Temple's bound with a proved gap for aniline in the Hubbard model

The molecule is C₆H₇N, with the SMILES Nc1ccccc1. Its seven heavy atoms, numbered in that order, have one π orbital each, and the seven bonds are 1–2–…–7 and 2–7. The Hamiltonian is H = −t Σ hᵢⱼ + Σ εᵢnᵢ + U Σ nᵢ↑nᵢ↓, where hᵢⱼ = Σσ (c†ᵢσ cⱼσ + h.c.) hops along a bond. Here t = 1 and U = 0.75, so energies are in units of t. The site energy εᵢ is −1.875 on nitrogen 1, and 0 elsewhere.

With eight π electrons and total spin 1, this finite lattice model has 588 multiplets, with energies E₀ ≤ E₁ ≤ …. We bound E₀ from both sides, using only products of the Hamiltonian with vectors.

Bounds are rounded outwards: lower ones (including Temple's ρ) down, and upper ones (the mean energies) up. Differences and percentages come from the printed numbers.

Temple's inequality says that a state with mean energy m and variance σ² gives E₀ ≥ m − σ²/(ρ − m), provided that m < ρ ≤ E₁. It follows from ⟨(H − E₀)(H − ρ)⟩ ≥ 0. A Ritz value for E₁ is an upper bound, so it can't serve as ρ. But the repulsion is positive, so no level Eⱼ falls as U grows, with the site energies held fixed, and at U = 0 all are known. The Hückel levels are −2.5348, −1.7653, −1, −0.7356, 1, 1.1125 and 2.0482. Listing their occupations from the lowest up, the free triplets begin:

level | occupations | energy
E₀ | 22211 | −10.3358
E₁ | 222101 | −10.2233
E₂ | 22121 | −10.0714
E₃ | 221201 | −9.9589
E₄ | 21221 | −9.3061
E₅ | 2221001 | −9.2876
E₆ | 212201 | −9.1936
E₇ | 2212001 | −9.0232
E₈ | 12221 | −8.5366
E₉ | 222011 | −8.4877
E₁₀ | 122201 | −8.4241
E₁₁ | 22112 | −8.3358
E₁₂ | 2122001 | −8.2579
E₁₃–E₁₅ | 221111 | −8.2233
E₁₆ | 221102 | −8.1108
E₁₇ | 220211 | −7.9589
E₁₈ | 21212 | −7.5705

The free E₁ gives ρ = −10.224, but at U = 0.75 the best trial state has m = −8.673105, which is above it. So start from E₁₈ ≥ −7.571 and raise U in steps, with the start and the steps planned from the numerical low spectrum up to the final U. Eⱼ ≥ x means that at most j levels lie below x, so finding i of them in a window under x leaves at most j − i below the window, there and at all larger U. Residuals verify each value to 10⁻⁴ (<0.01 s in all, without the planning).

U | known | eigenvalues found below that | conclusion
0.15 | E₁₈ ≥ −7.571 | −7.6027, −7.7568, −7.8568, −7.8769, −7.9075, −7.9247, −7.9930, −8.1107, −8.1561, −8.2121 | E₈ ≥ −8.213
0.35 | E₈ ≥ −8.213 | −8.2269, −8.4164, −8.5288, −8.5438 | E₄ ≥ −8.544
0.6 | E₄ ≥ −8.544 | −8.5562 | E₃ ≥ −8.557
0.7 | E₃ ≥ −8.557 | −8.5654 | E₂ ≥ −8.566
0.75 | E₂ ≥ −8.566 | −8.6485 | E₁ ≥ −8.649

So ρ = −8.649 is valid at U = 0.75, whereas such a chain from E₈ or E₁₇ is estimated to end near −9.26 or −9.16. The trial states are Lanczos vectors grown from the free ground triplet, which has Σ⟨nᵢ↑nᵢ↓⟩ = 0.7445 + 0.1167 + 2×0.3055 + 2×0.3463 + 0.1356 = 2.3004, and so m ≈ −10.3358 + 0.75×2.3004. The tridiagonal matrix begins with −8.61, −3.65, −3.84, −2.38, −0.51 on its diagonal and 0.47, 2.03, 2.65, 3.82 beside it. Lehmann's bound is Temple's for the vector of the same Krylov space that makes it highest. Widths are shares of the 0.0631 that m gains in all.

Lanczos steps | m ≥ E₀ | σ² | ρ − m | Temple | width | Lehmann | width
0 | −8.610 | 0.223 | −0.039 | no bound | – | no bound | –
1 | −8.655 | 0.0365 | 0.006 | −14.8 | 9739% | −14.3 | 8946%
2 | −8.6641 | 0.0159 | 0.0151 | −9.72 | 1673% | −9.42 | 1198%
3 | −8.6676 | 0.01122 | 0.0186 | −9.28 | 971% | −8.98 | 495%
4 | −8.6698 | 0.00803 | 0.0208 | −9.06 | 618% | −8.84 | 270%
6 | −8.67213 | 0.00192 | 0.02313 | −8.756 | 133% | −8.712 | 63%
8 | −8.672 | 0.000709 | 0.023 | −8.703 | 49% | −8.686 | 22%
10 | −8.6730 | 0.000215 | 0.0240 | −8.6820 | 14% | −8.6769 | 6.2%
12 | −8.673094 | 0.0000532 | 0.024094 | −8.6754 | 3.7% | −8.6742 | 1.8%
15 | −8.673105 | 0.0000013 | 0.024105 | −8.673159 | 0.086% | −8.673144 | 0.062%

Taking E₀ ≈ −8.673105, after six steps the upper bound is off by 0.00098 and Temple's by 0.083. The inequality allows the admixed states to sit at ρ, 0.0241 above E₀, while their typical excitation energy σ²/(m − E₀) is 0.00192/0.00098 ≈ 2.0. Temple's last bound is −8.673159, and Lehmann's best gives −8.673144 ≤ E₀ ≤ −8.673105. This triplet is nondegenerate, with the next at least 0.024105 higher.